Lowest level of a dodecomino with free and attractive walls

· · A B ·
· C D E ·
F G H I J
· K L · ·

In the union of these 12 unit squares, a particle has the energy ∫|∇ψ|² + ∮αψ², so that ∂ψ/∂n + αψ = 0 on the boundary. Here α = −2 along the bottom of KL, the top of AB and the bottom of IJ; and α = 0 (free, or Neumann) on every other wall. Bound the lowest eigenvalue λ, in the continuum. Then bound the probabilities of some well-occupied squares.

Bounds, including those on probabilities, are rounded outwards (lower ones down, upper ones up). Gaps and the probabilities' ranges come from the printed bounds.

A constant ψ gives λ ≤ (−2×6)/12 = −1. Along a straight run of squares, the energy per unit probability is at least the lowest level of an interval with the same length and end coefficients.

direction | runs | length | α at the ends | level ≥
along x | AB, KL | 2 | 0, 0 | 0
along x | CDE | 3 | 0, 0 | 0
along x | FGHIJ | 5 | 0, 0 | 0
along y | ADHL | 4 | −2, −2 | −4.0054
along y | BEI | 3 | −2, −2 | −4.0388
along y | CGK | 3 | −2, 0 | −4.0001
along y | F | 1 | 0, 0 | 0
along y | J | 1 | −2, 0 | −4.2657

No square's two runs are cheaper than J's, so slicing gives λ ≥ −4.2657.

From above, try a piecewise bilinear ψ with these corner values:

 ·  · 11 11 11  ·
 ·  0  1  1  1  ·
 0  0  0  0  0  1
 0  1  2  2  2  2
 · 15 15 15  ·  ·

Summed over A to L, ∫|∇ψ|² = (600 + 600 + 4 + 6 + 6 + 4 + 16 + 24 + 24 + 16 + 1096 + 1014)/6 = 1705/3 and ∫ψ² = (1596 + 1596 + 4 + 12 + 12 + 4 + 28 + 48 + 48 + 64 + 2998 + 3108)/36 = 4759/18. The integral of ψ² is 700 where α = −2. So λ ≤ −14970/4759 ≤ −3.145.

Hersch's method gives each shared edge its own number p, and adds p∫ψ² over that edge to the energy on one side and −p∫ψ² on the other, which changes nothing in total. Each square then separates into intervals with these Robin coefficients at their ends (α at walls), and λ is at least the lowest square's level. The table gives each interval's two coefficients and its ground state, with rounded constants and coordinates measured within the square, and adds up the exact levels, each rounded down.

square | x ends: ground state | y ends: ground state | level ≥
A | (0, −0.01): cosh(0.100x) | (2.14, −2): sinh(2.00y + 1.7) | −0.0101 − 3.9899 = −4.0000
B | (0.01, 0): cos(0.0998(1−x)) | (1.84, −2): cosh(2.00y + 1.6) | 0.0099 − 4.0124 = −4.0025
C | (0, −1.74): cosh(1.83x) | (−0.52, 0): cosh(0.790(1−y)) | −3.3548 − 0.6239 = −3.9787
D | (1.74, 0): cos(1.03(1−x)) | (−0.83, −2.14): cosh(2.25y − 0.39) | 1.0700 − 5.0471 = −3.9771
E | (0, 0): 1 | (−0.76, −1.84): cosh(2.00y − 0.40) | −3.9898
F | (0, −1.92): cosh(1.99x) | (0, 0): 1 | −3.9710
G | (1.92, 0.09): sin(1.12x + 0.53) | (−2.26, 0.52): cosh(2.29(1−y) + 0.23) | 1.2588 − 5.2415 = −3.9827
H | (−0.09, −0.61): cosh(0.910x − 0.099) | (−1.74, 0.83): cosh(1.78(1−y) + 0.51) | −0.8286 − 3.1562 = −3.9848
I | (0.61, −0.29): sin(0.359x + 0.53) | (−2, 0.76): cosh(2.03(1−y) + 0.39) | 0.1291 − 4.1274 = −3.9983
J | (0.29, 0): cos(0.514(1−x)) | (−2, 0): cosh(2.07(1−y)) | 0.2640 − 4.2657 = −4.0017
K | (0, −0.02): cosh(0.142x) | (−2, 2.26): sinh(2.00(1−y) + 1.4) | −0.0202 − 3.9817 = −4.0019
L | (0.02, 0): cos(0.141(1−x)) | (−2, 1.74): cosh(2.01(1−y) + 1.3) | 0.0198 − 4.0206 = −4.0008

Hence λ ≥ −4.0025, set by B. Subdividing tightens this. Each row below uses the optimal p on its grid for the lower bound, and Rayleigh–Ritz with piecewise biquadratic functions for the upper one. Graded parts grow as 1:3:5:… from both ends.

parts per side | numbers p | functions | lower | upper | gap/(−upper) | time
1 | 15 | 67 | −4.0009 | −3.9331 | 1.7% | 10 ms
2 equal | 78 | 229 | −3.9983 | −3.9898 | 0.21% | 20 ms
4 graded | 348 | 841 | −3.9966 | −3.9945 | 0.053% | 40 ms
8 graded | 1464 | 3217 | −3.99593 | −3.99560 | 0.0083% | 0.1 s
16 graded | 6000 | 12577 | −3.995765 | −3.995694 | 0.0018% | 0.9 s

Add a potential ±v where the ground state has probability P. As a trial state it gives λ(±v) ≤ λ ± vP, so with λ ≤ −3.995694, Hersch's lower bounds on λ(+v) and λ(−v) confine P.

place | v | λ(+v) ≥ | λ(−v) ≥ | proved range of P | best trial state
L | 0.005 | −3.994412 | −3.997396 | 25.6% to 34.1% | 29.9%
K | 0.005 | −3.994459 | −3.997339 | 24.7% to 32.9% | 28.9%
B | 0.005 | −3.995009 | −3.996809 | 13.7% to 22.3% | 17.9%
A | 0.005 | −3.995027 | −3.996782 | 13.3% to 21.8% | 17.5%